Delsarte–Yudin bounds for 29 particles on the sphere S³ with the attractive–repulsive power law r³ − 2r²

N = 29 classical particles lie on the unit sphere in ℝ⁴, and r is the chord between two. The energy E sums r³ − 2r² over all 406 pairs, and E₀ is its minimum. Particles may coincide.

Bounds are rounded outwards (lower ones down, upper ones up). Gaps and the slack on the trial come from the printed bounds.

Write r³ − 2r² as f(t), with t = x·y = 1 − r²/2. The zonal polynomials of S³ are P₁ = t, P₂ = (4t² − 1)/3, P₃ = 2t³ − t, P₄ = (16t⁴ − 12t² + 1)/5, P₅ = (16t⁵ − 16t³ + 3t)/3, … By the addition theorem, each structure factor S_k = 1 + (2/29) Σ_pairs P_k(t) is a sum of squares. For h = Σ c_k P_k,
E = 420.5 c₀ − 14.5 h(1) + Σ_pairs (f − h) + 14.5 Σ_(k≥1) c_k S_k,
so E₀ ≥ 420.5 c₀ − 14.5 h(1) if h ≤ f and c₁, c₂, … ≥ 0. Numerically f = −0.896 − 0.139 P₁ + 0.847 P₂ + 0.116 P₃ + 0.0362 P₄ + 0.0153 P₅ + 0.00768 P₆ + … The negative P₁ term rules out h = f.

Linear programs find h, and interval arithmetic proves h ≤ f. The dual optimum (uncertified) gives a particle w partners at each contact point t, and its first negative S_k shows the least degree worth trying next.
degree | t (w) with w ≥ 0.01 | f(t) | lower bound | next S_k ≤ −0.002 (k ≤ 20) | seconds
1 | 0.111 (28) | −1.185 | −481.2 | S₂ = −7.9 | 0.05
2 | 0.472 (28) | −1.027 | −416.8 | S₃ = −6.3 | 0.04
3 | 0.091 (16.4), 0.726 (11.6) | −1.185, −0.69 | −397.81 | S₅ = −0.35 | 0.04
5 | 0.104 (16.8), 0.737 (11.2) | −1.185, −0.671 | −397.80 | S₆ = −2.9 | 0.05
7 | 0.05 (13.4), 0.527 (10.3), 0.877 (4.4) | −1.181, −0.972, −0.37 | −396.90 | S₉ = −0.032 | 0.04
9 | 0.051 (13.4), 0.529 (10.3), 0.878 (4.3) | −1.181, −0.97, −0.367 | −396.90 | S₁₀ = −1.7 | 0.03
12 | 0.035 (11.5), 0.421 (10.1), 0.801 (4.4), 0.904 (2) | −1.179, −1.07, −0.545, −0.3 | −396.85 | S₁₄ = −0.38 | 0.04
16 | 0.033 (11.4), 0.411 (9.7), 0.628 (1.2), 0.836 (5.1), 0.937 (0.66) | −1.178, −1.077, −0.846, −0.468, −0.207 | −396.85 | S₁₉ = −0.15 | 0.05
20 | 0.033 (11.4), 0.407 (9.4), 0.584 (1.4), 0.831 (5.1), 0.931 (0.81) | −1.178, −1.08, −0.905, −0.479, −0.225 | −396.85 | – | 0.07

The best of 300 descents has, numerically, 15 kinds of site, with t from −0.51 to 0.849. Its S_k start 8.3, 0.15, 0.67, 0.31, 0.14, 0.87. Its verified energy gives −396.85 ≤ E₀ ≤ −389.85. Random positions average −363.66, so the correlation energy (the amount that the upper bound saves) is 26.19. Relative to the correlation energy, the gap is 349% at degree 1, 103% at 2, 30% at 3, 30% at 5, 27% at 7, 27% at 9, 27% at 12, 27% at 16 and 27% at 20.

A short certificate is exactly
h = −0.95 + 0.67 P₂ + 0.22 P₃,
with h ≤ f proved on 11 subintervals. It has h(1) = −0.06 against f(1) = 0, so E₀ ≥ −398.61. Its slack on the trial is 8.76. From unrounded values, the S_k supply 41.4% of that, including S₂ (17.1%) and S₃ (24.3%). The table shares out the rest, assigning the trial's pairs to the nearest local minimum of f − h.
t | P₂, P₃ | f | h | pairs | share of slack
0.084 | −0.324, −0.083 | −1.184 | −1.185 | 239 | 49.1%
0.705 | 0.329, −0.004 | −0.727 | −0.730 | 167 | 9.5%

The same h gives E₀ ≥ −0.475N² + 0.03N for every N.
N | lower | upper
27 | −345.47 | −337.91
28 | −371.56 | −363.42
29 | −398.61 | −389.85
30 | −426.60 | −417.21
31 | −455.6 | −445.5